Temple's bound with a proved gap for a C₈H₈ hydrocarbon with one triangle in the Hubbard model

The molecule is C₈H₈, with the SMILES C=CC(=C)C=C1C=C1. Its eight carbons, numbered in that order, have one π orbital each, and the eight bonds are 1–2–3–4, 5–6–7–8, 3–5 and 6–8. The Hamiltonian is H = −t Σ hᵢⱼ + U Σ nᵢ↑nᵢ↓, where hᵢⱼ = Σσ (c†ᵢσ cⱼσ + h.c.) hops along a bond. Here t = 1 and U = 0.75, so energies are in units of t.

With eight π electrons and total spin 0, this finite lattice model has 1,764 multiplets, with energies E₀ ≤ E₁ ≤ …. We bound E₀ from both sides, using only products of the Hamiltonian with vectors.

Bounds are rounded outwards: lower ones (including Temple's ρ) down, and upper ones (the mean energies) up. Differences and percentages come from the printed numbers.

Temple's inequality says that a state with mean energy m and variance σ² gives E₀ ≥ m − σ²/(ρ − m), provided that m < ρ ≤ E₁. It follows from ⟨(H − E₀)(H − ρ)⟩ ≥ 0. A Ritz value for E₁ is an upper bound, so it can't serve as ρ. But the repulsion is positive, so no level Eⱼ falls as U grows, and at U = 0 all are known. The Hückel levels are −2.2623, −1.7571, −0.7790, −0.1833, 0.6696, 1, 1.3234 and 1.9886. Listing their occupations from the lowest up, the free singlets begin:

level | occupations | energy
E₀ | 2222 | −9.9634
E₁ | 22211 | −9.1105
E₂ | 222101 | −8.7801
E₃ | 22121 | −8.5148
E₄ | 2221001 | −8.4567
E₅ | 22202 | −8.2576
E₆ | 221201 | −8.1844
E₇ | 222011 | −7.9272

The free E₁ gives ρ = −9.111, but at U = 0.75 the best trial state has m = −8.499873, which is above it. So start from E₇ ≥ −7.928 and raise U in steps, with the start and the steps planned from the numerical low spectrum up to the final U. Eⱼ ≥ x means that at most j levels lie below x, so finding i of them in a window under x leaves at most j − i below the window, there and at all larger U. Residuals verify each value to 10⁻⁴ (0.02 s in all, without the planning).

U | known | eigenvalues found below that | conclusion
0.1 | E₇ ≥ −7.928 | −7.9889, −8.0351 | E₅ ≥ −8.036
0.2 | E₅ ≥ −8.036 | −8.0571, −8.0650 | E₃ ≥ −8.066
0.35 | E₃ ≥ −8.066 | −8.1207 | E₂ ≥ −8.121
0.45 | E₂ ≥ −8.121 | −8.1844 | E₁ ≥ −8.185

So ρ = −8.185 is valid at U = 0.75, whereas such a chain from E₃ or E₅ is estimated to end near −8.69 or −8.59. The trial states are Lanczos vectors grown from the free ground singlet, which has Σ⟨nᵢ↑nᵢ↓⟩ = 0.245 + 0.251 + 0.242 + 0.403 + 0.456 + 0.176 + 2×0.153 = 2.079, and so m ≈ −9.9634 + 0.75×2.079. The tridiagonal matrix begins with −8.40, −3.31, −2.78, −0.37, 0.24 on its diagonal and 0.64, 1.97, 2.92, 4.23 beside it. Lehmann's bound is Temple's for the vector of the same Krylov space that makes it highest. Widths are shares of the 0.0969 that m gains in all.

Lanczos steps | m ≥ E₀ | σ² | ρ − m | Temple | width | Lehmann | width
0 | −8.403 | 0.407 | 0.218 | −10.27 | 1927% | −10.27 | 1927%
1 | −8.482 | 0.0581 | 0.297 | −8.68 | 204% | −8.66 | 184%
2 | −8.494 | 0.0199 | 0.309 | −8.559 | 67% | −8.540 | 47%
3 | −8.497 | 0.00859 | 0.312 | −8.525 | 29% | −8.515 | 19%
4 | −8.4988 | 0.00385 | 0.3138 | −8.512 | 14% | −8.5056 | 7.0%
6 | −8.49964 | 0.000906 | 0.31464 | −8.5026 | 3.1% | −8.5011 | 1.5%
8 | −8.49982 | 0.000202 | 0.31482 | −8.50047 | 0.67% | −8.50013 | 0.32%
10 | −8.499864 | 0.000051 | 0.314864 | −8.50003 | 0.17% | −8.499939 | 0.077%
12 | −8.499873 | 0.0000060 | 0.314873 | −8.499893 | 0.021% | −8.499886 | 0.013%

Taking E₀ ≈ −8.499873, after one step the upper bound is off by 0.018 and Temple's by 0.18. The inequality allows the admixed states to sit at ρ, 0.315 above E₀, while their typical excitation energy σ²/(m − E₀) is 0.0581/0.018 ≈ 3.2. The numerical E₁ ≈ −7.600 in place of ρ would narrow Temple's last bracket by a factor of 2.86. Temple's last bound is −8.499893, and Lehmann's best gives −8.499886 ≤ E₀ ≤ −8.499873. This singlet is nondegenerate, with the next at least 0.314873 higher.